Ground-state bootstrap of an anharmonic well in a magnetic field

A spinless particle of unit mass and charge moves in ℝ², with ħ = 1, in a uniform field B = 4 across the plane. H = ½(p − A)² + V, with A = ½B(−y, x) and
  V = 2x² + 0.25x⁴ + 2y² + 0.5y⁴ − 0.25x²y.
Bound the ground energy E₀ on both sides.

Bounds, including those on V and trial energies, are rounded outwards (lower ones down, upper ones up). Widths, growth factors and percentages come from the printed numbers, and keep two significant digits.

Expanded,
  H = 0.5p_x² + 0.5p_y² − 2xp_y + 2yp_x + 0.25x⁴ + 0.5y⁴ − 0.25x²y + 4x² + 4y².
Means are averaged over the symmetry x → −x with complex conjugation. The equations of motion are
  i[H, x] = p_x + 2y
  i[H, y] = p_y − 2x
  i[H, p_x] = 2p_y − x³ + 0.5xy − 8x
  i[H, p_y] = −2p_x − 2y³ + 0.25x² − 8y
and stationarity gives
  O = x: ⟨p_x⟩ + 2⟨y⟩ = 0
  O = p_y: −2⟨p_x⟩ − 2⟨y³⟩ + 0.25⟨x²⟩ − 8⟨y⟩ = 0
  O = xy: ⟨xp_y⟩ + ⟨yp_x⟩ − 2⟨x²⟩ + 2⟨y²⟩ = 0
  O = xp_x: ⟨p_x²⟩ + 2⟨xp_y⟩ + 2⟨yp_x⟩ − ⟨x⁴⟩ + 0.5⟨x²y⟩ − 8⟨x²⟩ = 0
  O = yp_y: ⟨p_y²⟩ − 2⟨xp_y⟩ − 2⟨yp_x⟩ − 2⟨y⁴⟩ + 0.25⟨x²y⟩ − 8⟨y²⟩ = 0
No operator lowers the ground energy, so ⟨O†[H, O]⟩ ≥ 0:
  O = x − iy: −⟨xp_y⟩ + ⟨yp_x⟩ + 2⟨x²⟩ + 2⟨y²⟩ + 1 ≥ 0
  O = p_x + ip_y: −2⟨p_x²⟩ − 2⟨p_y²⟩ + ⟨x³p_y⟩ − 2⟨y³p_x⟩ + 0.25⟨x²p_x⟩ − 0.5⟨xyp_y⟩ + 8⟨xp_y⟩ − 8⟨yp_x⟩ + 1.5⟨x²⟩ + 3⟨y²⟩ − 0.25⟨y⟩ + 8 ≥ 0
  O = p_x − ip_y: 2⟨p_x²⟩ + 2⟨p_y²⟩ − ⟨x³p_y⟩ + 2⟨y³p_x⟩ − 0.25⟨x²p_x⟩ + 0.5⟨xyp_y⟩ − 8⟨xp_y⟩ + 8⟨yp_x⟩ + 1.5⟨x²⟩ + 3⟨y²⟩ − 0.25⟨y⟩ + 8 ≥ 0
  O = p_x − ix: −⟨p_x²⟩ + 2⟨xp_y⟩ − 2⟨yp_x⟩ − ⟨x⁴⟩ + 0.5⟨x²y⟩ − 6.5⟨x²⟩ − 0.25⟨y⟩ + 4.5 ≥ 0
  O = p_y − iy: −⟨p_y²⟩ + 2⟨xp_y⟩ − 2⟨yp_x⟩ − 2⟨y⁴⟩ + 0.25⟨x²y⟩ − 5⟨y²⟩ + 4.5 ≥ 0
Products of x and p are Weyl-ordered.

The lowest Landau level and V ≥ −0.001, which a sum of squares proves, give E₀ ≥ 1.999. With mixed moments, H equals 2.84 + v†Gv, where the positive pivots of G's Gaussian elimination show that it is a sum of squares:
  v = (ip_y, p_x, y², x², y, ix, 1), G = [0.5, 0.348, 0.003, −0.043, 1.443, −1, 0.00052; 0.348, 0.5, 0, 0, 1, −1.428, 0; 0.003, 0, 0.5, 0, 0, −0.0001, −0.08626; −0.043, 0, 0, 0.25, −0.125, 0.001, −0.04291; 1.443, 1, 0, −0.125, 4.17252, −2.874, 0.003; −1, −1.428, −0.0001, 0.001, −2.874, 4.08582, 0; 0.00052, 0, −0.08626, −0.04291, 0.003, 0, 0.031], pivots ≈ 0.50, 0.26, 0.50, 0.24, 0.0078, 0.0073, 0.0086
So E₀ ≥ 2.84.

By themselves, squares O†O with O above weight 2 add nothing, since their leading terms can't cancel. They count in the rows that impose both ⟨O†O⟩ ≥ 0 and ⟨O†[H, O]⟩ ≥ 0. The weights are 1 for x and y and 2 for each momentum. The table has the least and greatest ⟨H⟩ that the constraints allow, for all O up to a weight, from exactly checked semidefinite duals. The width between them is relative to E₀ − min V ≈ 2.89.

constraints | free moments | lower | upper | width | seconds
squares only | 16 | 2.851 | none | — | 0.02
both, weight 2 | 13 | 2.851 | 2.950 | 0.034 | 0.04
both, weight 3 | 27 | 2.894160 | 2.89507 | 3.1×10⁻⁴ | 0.09
both, weight 4 | 43 | 2.89418204 | 2.89418270 | 2.3×10⁻⁷ | 0.4

A trial state with 46 oscillator states a mode gives E₀ ≤ 2.89418207. With constraints left out at weight 3, each bound's distance from the opposite end of the best interval, [2.89418204, 2.89418207], grows by the factor in brackets:

restriction | lower | upper
momenta appear in no product | 2.89328 (×41) | 2.948 (×61)
no O above weight 2 mixes variables | 2.89406 (×5.5) | 2.8956 (×1.6)
⟨O†[H, O]⟩ ≥ 0 only to weight 2, stationarity kept | 2.851 (×2000) | 2.950 (×63)
⟨O†O⟩ only to weight 2 | 2.859 (×1600) | 2.949 (×62)

With ⟨H⟩ at most the trial state's energy, the constraints bound other means, beside uncertified values.

mean of | certified at weight 3 | an optimum with squares only
L = xp_y − yp_x | [0.000774, 0.000858] | 0.00022
x² + y² | [0.33870, 0.33876] | 0.35
y | [0.00878, 0.00890] | 0.0087
x² − y² | [0.008106, 0.008195] | 0.0035
(x² + y²)² | [0.22732, 0.22779] | 0.12

The trial states (x + iy)ᵐ exp(−(x² + y²)/4v) have energies
  m = 0: 0.25/v + 8v + 2.25v² ≤ 2.896 at v = 0.17
  m = 1: 0.5/v − 2 + 16v + 6.75v² ≤ 3.857 at v = 0.17
At B = 0, weight 3 and a trial state put the ground energy in [2.12147, 2.12159], so the diamagnetic shift is in [0.772592, 0.772713]. Keeping the zero-field state adds B²⟨x² + y²⟩/8 ≈ 0.900, which is 16% above the shift's upper bound. In other fields, at weight 3:

B | E₀ | ⟨xp_y − yp_x⟩
2 | [2.3364, 2.3383] | [0.0004, 0.0014]
6 | [3.64711, 3.64758] | [0.0005, 0.0015]
8 | [4.49951, 4.49978] | [0.0004, 0.0012]